Three quarks of masses 1, 1 and 2 with linear forces alone

In the 3D continuum (ħ = 1), with no exchange symmetry imposed, H = p₁²/2 + p₂²/2 + p₃²/4 + Σ rᵢⱼ. Bound the lowest energy E at zero total momentum.

Final and intermediate bounds are rounded outwards (lower ones down, upper ones up), with their coefficients rounded in the safe direction. Gaps come from the printed numbers.

1. Sharing the kinetic energy. Each of these momenta is conjugate to its pair's separation, and is squared using p₁ + p₂ + p₃ = 0:
k₁₂ = p₁/2 − p₂/2, k₁₂² = p₁²/2 + p₂²/2 − p₃²/4
k₁₃ = 0.6p₁ − 0.4p₃, k₁₃² = 0.6p₁² − 0.24p₂² + 0.4p₃²
k₂₃ = 0.6p₂ − 0.4p₃, k₂₃² = −0.24p₁² + 0.6p₂² + 0.4p₃²
The kinetic energy is at least 31k₁₂²/49 + 25k₁₃²/49 + 25k₂₃²/49, term by term:
p₁²: (1/2)(31/49) + 0.6·(25/49) − 0.24·(25/49) = 1/2
p₂²: (1/2)(31/49) − 0.24·(25/49) + 0.6·(25/49) = 1/2
p₃²: −(1/4)(31/49) + 0.4·(25/49) + 0.4·(25/49) = 1/4

2. The pairs. H is at least the sum of three pair Hamiltonians, each its ak² plus its potential. If φu > 0 and Q = r(h − ε)(φu)/φ ≥ 0, then h ≥ ε, by Barta's inequality. The polynomial u is the series solution of Q = 0, cut off and rounded down.
As 31/49 ≥ 1/1.59, pair 12 is at least h/1.59, with h = −∇² + 1.59r.
ε = 3.09, φ = exp(−2.2r): Q = −ru″ − (2 − 4.4r)u′ + (4.4 − 7.93r + 1.59r²)u.
Then u = 1 + 2.2r + 1.90r² + 0.768r³ gives Q ≥ 0.03r + 0.008r² + 1.947r³ − 3.070r⁴ + 1.221r⁵ ≥ 0, as 3.070² ≤ 4·1.947·1.221.
As 25/49 ≥ 1/1.96, pairs 13 and 23 are each at least h/1.96, with h = −∇² + 1.96r.
ε = 3.56, φ = exp(−2.4r): Q = −ru″ − (2 − 4.8r)u′ + (4.8 − 9.32r + 1.96r²)u.
Then u = 1 + 2.4r + 2.286r² + 1.042r³ gives Q ≥ 0.004r + 0.0064r² + 3.4048r³ − 5.2309r⁴ + 2.0423r⁵ ≥ 0, as 5.2309² ≤ 4·3.4048·2.0423.
So E ≥ 3.09/1.59 + 3.56/1.96 + 3.56/1.96 ≥ 5.576.

3. A Gaussian. Take ψ = exp(−(2r₁₂² + 3r₁₃² + 3r₂₃²)/2), and read its coefficients as conductances, with Laplacian
L = [5, −2, −3; −2, 5, −3; −3, −3, 6].
With node 3 grounded, its inverse is [5, 2; 2, 5]/21.
The resistances Rᵢⱼ are 6 (12), 5 (13) and 5 (23), over 21. Each component of rᵢⱼ has the variance Rᵢⱼ/2, so ⟨r⟩ = 2√(R/π) and ⟨1/r⟩ = 2/√(πR), while ⟨pᵢ²⟩ = 3Lᵢᵢ/2. The kinetic energy is (3/4)(5 + 5 + 6/2) = 39/4, and Σ⟨r⟩ = 2(√6 + √5 + √5)/√(21π) ≤ 1.7044.

4. The upper bound. Stretching that state by t gives ⟨H⟩ ≤ 39/(4t²) + 1.7044t. At t = 2.25, E ≤ 5.761.

Result: 5.576 ≤ E ≤ 5.761. The gap is 9.6% of the trial state's kinetic energy, (39/4)/2.25² ≈ 1.93. Exact pair levels, which guided each ε, would give 5.740, and a basis of Gaussians gives 5.748 (both uncertified).

Second case. With no exchange symmetry imposed, H = p₁²/2 + p₂²/2 + p₃²/4 + Σ (rᵢⱼ − 1/(10rᵢⱼ)).

1. Sharing the kinetic energy. As in the last case.

2. The pairs.
As 31/49 ≥ 1/1.59, pair 12 is at least h/1.59, with h = −∇² − 0.159/r + 1.59r.
ε = 2.94, φ = exp(−2.3r): Q = −ru″ − (2 − 4.6r)u′ + (4.441 − 8.23r + 1.59r²)u.
Then u = 1 + 2.22r + 1.97r² + 0.849r³ gives Q ≥ 0.001 + 0.02102r + 0.00417r² + 2.803r³ − 3.855r⁴ + 1.349r⁵ ≥ 0, as 3.855² ≤ 4·2.803·1.349.
As 25/49 ≥ 1/1.96, pairs 13 and 23 are each at least h/1.96, with h = −∇² − 0.196/r + 1.96r.
ε = 3.35, φ = exp(−2.4r): Q = −ru″ − (2 − 4.8r)u′ + (4.604 − 9.11r + 1.96r²)u.
Then u = 1 + 2.30r + 2.08r² + 0.879r³ gives Q ≥ 0.004 + 0.0392r + 0.00332r² + 2.263r³ − 3.931r⁴ + 1.722r⁵ ≥ 0, as 3.931² ≤ 4·2.263·1.722.
So E ≥ 2.94/1.59 + 3.35/1.96 + 3.35/1.96 ≥ 5.267.

3. A Gaussian. Take ψ = exp(−(2r₁₂² + 3r₁₃² + 3r₂₃²)/2), and read its coefficients as conductances, with Laplacian
L = [5, −2, −3; −2, 5, −3; −3, −3, 6].
With node 3 grounded, its inverse is [5, 2; 2, 5]/21.
The resistances Rᵢⱼ are 6 (12), 5 (13) and 5 (23), over 21. The kinetic energy is (3/4)(5 + 5 + 6/2) = 39/4, Σ⟨1/r⟩ = 2√(21/π)·(1/√6 + 1/√5 + 1/√5) ≥ 6.7359, and Σ⟨r⟩ = 2(√6 + √5 + √5)/√(21π) ≤ 1.7044.

4. The upper bound. Stretching that state by t gives ⟨H⟩ ≤ 39/(4t²) + 1.7044t − 0.67359/t. At t = 2.2, E ≤ 5.458.

Result: 5.267 ≤ E ≤ 5.458. The gap is 9.5% of the trial state's kinetic energy, (39/4)/2.2² ≈ 2.01. Exact pair levels would give 5.428, and a basis of Gaussians gives 5.439 (both uncertified).